Extended Bose–Hubbard model on the square lattice at filling 1

Each site of the infinite square lattice holds any number of bosons, n = b†b. A site has 4 neighbours.
H = −Σ_⟨ij⟩ K_ij + 3 Σ_⟨ij⟩ n_i n_j + Σ u_i, with K_ij = b_i†b_j + h.c. and u = 15n(n − 1).
Bound e, the lowest energy per site at mean density ⟨n⟩ = 1.

Bounds and percentage ranges are rounded outwards (lower ends down, upper ends up). Gaps and other percentages come from the printed numbers.

Anderson's bound writes H as a sum of overlapping cluster Hamiltonians h, each at least its lowest level. A chemical potential handles the density: replacing u by v = u − 13n shifts e by −13. Each h conserves N = Σ n, so small N can be diagonalized (levels at or near the minimum are rounded down, to certified floors). For the tail of large N, h is bounded by a sum of one-site floors, since ±K_ij ≤ n_i + n_j, and n_i n_j ≥ 0.
A bond has h = −K₁₂ + 3n₁n₂ + ¼(v₁ + v₂). On |1, 1⟩, |2, 0⟩ (symmetrized) it is [−7/2, −2; −2, 1]. For N = 0…3 the lowest levels are 0, −4.25, −4.2604, 1.484. For whole n the floor is 3.75n² − 8n ≥ 5n − 11 on each end, so h ≥ 5N − 22, which is at least −2 from N = 4 on. So e ≥ 13 + 2 × (−4.2604) ≥ 4.479.

For the star of bonds around a site, let h be 0.8u − 16.68n at the centre, plus the mean of 0.2u − 6.51n − 2K + 6n n_centre over its 4 neighbours. For N = 0…8 the lowest levels are 0, −16.746, −17.202, −17.477, −17.6147, −17.6148, −16.675, −15.523, −14.188, and none is below −12.624 from there to N = 16. For whole n the floor is 12n² − 30.68n ≥ 3n − 21.68 on the centre and 0.75n² − 2.8775n ≥ 3n − 11.51 on each of 4 tips, so h ≥ 3N − 67.72, which is at least −16.72 from N = 17 on. The stars add up to H with u replaced by u − 23.19n, so e ≥ 23.19 − 17.6148 ≥ 5.575.

Trial states bound e from above. The best Gutzwiller product of one-site states that was found has n = 1. On-site energy 0, neighbours' interaction 6 and hopping 0 give e ≤ 6.000. Products of clusters of 2 sites, holding 1/4 of the bonds, give 5.927. Those of 4 sites, holding 1/2 of the bonds, give 5.851. A pair gas starts from n = 1 everywhere, with energy 6. Exciting a bond to (|2, 0⟩ + |0, 2⟩)/√2 costs Δ = 27, with matrix element τ = 2. Let ψ be the square root of a distribution that excites disjoint bonds with weight y² each, y = 0.071. As ψ ≥ 0 and no off-diagonal element of H is positive, other hops can be dropped, and a bond that is excited with probability w adds at most w(Δ − 2τ/y). The monomer–dimer recursion gives w ≥ 0.004870. With 2 bonds per site that adds at most −0.285, so e ≤ 5.715.

In the table, a cluster's bonds first have equal weights within a class, each with its share of its ends. Then each u, n, K_ij and n_i n_j gets its own weight. The chemical potential is optimized for every entry. Sectors up to the listed N are certified one by one, on symmetric states, which hold the lowest level by Perron–Frobenius. A double star is a bond and every bond that touches it. 'With all neighbours' adds every adjacent site, and all bonds among them. An asterisk means that the tail's floor is reached, so a higher N could do better. Gaps from the reweighted bounds to 5.715 are relative to T = 0.549, the size of the retained hopping energy in the pair gas.
clusters | sites | N ≤ | states in the largest sector | e ≥ (equal) | e ≥ (reweighted) | gap | seconds
bonds | 2 | 24 | 13 | 4.479 | 4.479 | 225% | 0.05
4-rings | 4 | 8 | 29 | 5.307 | 5.307 | 74% | 0.03
stars | 5 | 16 | 359 | 5.463 | 5.575 | 26% | 0.7
two 4-rings on one bond | 6 | 25 | 35854 | 5.440 | 5.529 | 34% | 47
double stars | 8 | 24 | 71785 | 5.504 | 5.625* | 16% | 74
bonds with all neighbours | 8 | 19 | 167739 | 5.509 | 5.623* | 17% | 140

For the double stars, leaving the weights of n, of u or of the bonds unoptimized gives 5.585, 5.522 or 5.586. With all weights free, also making equivalent sites agree on every P(n) up to n = 4 gives 5.631. Thus 5.631 ≤ e ≤ 5.715, and the Gutzwiller bound is too high by 51% to 68% of T.

With the hopping scaled by s, using reweighted stars:
s | e ≥ | Gutzwiller e ≤ | its largest |⟨b⟩|
1/4 | 5.978 (limited by the tail) | 6.000 | 0
1/2 | 5.911 | 6.000 | 0
3/4 | 5.781 | 6.000 | 0
5/4 | 5.278 | 6.000 | 0
3/2 | 4.882 | 5.900 | 0.47
2 | 3.817 | 5.142 | 0.71
As e is concave in s, the true hopping energy at s = 1 is at least (4.882 − 5.715)/0.5 = −1.666 and at most (5.715 − 5.911)/0.5 = −0.392.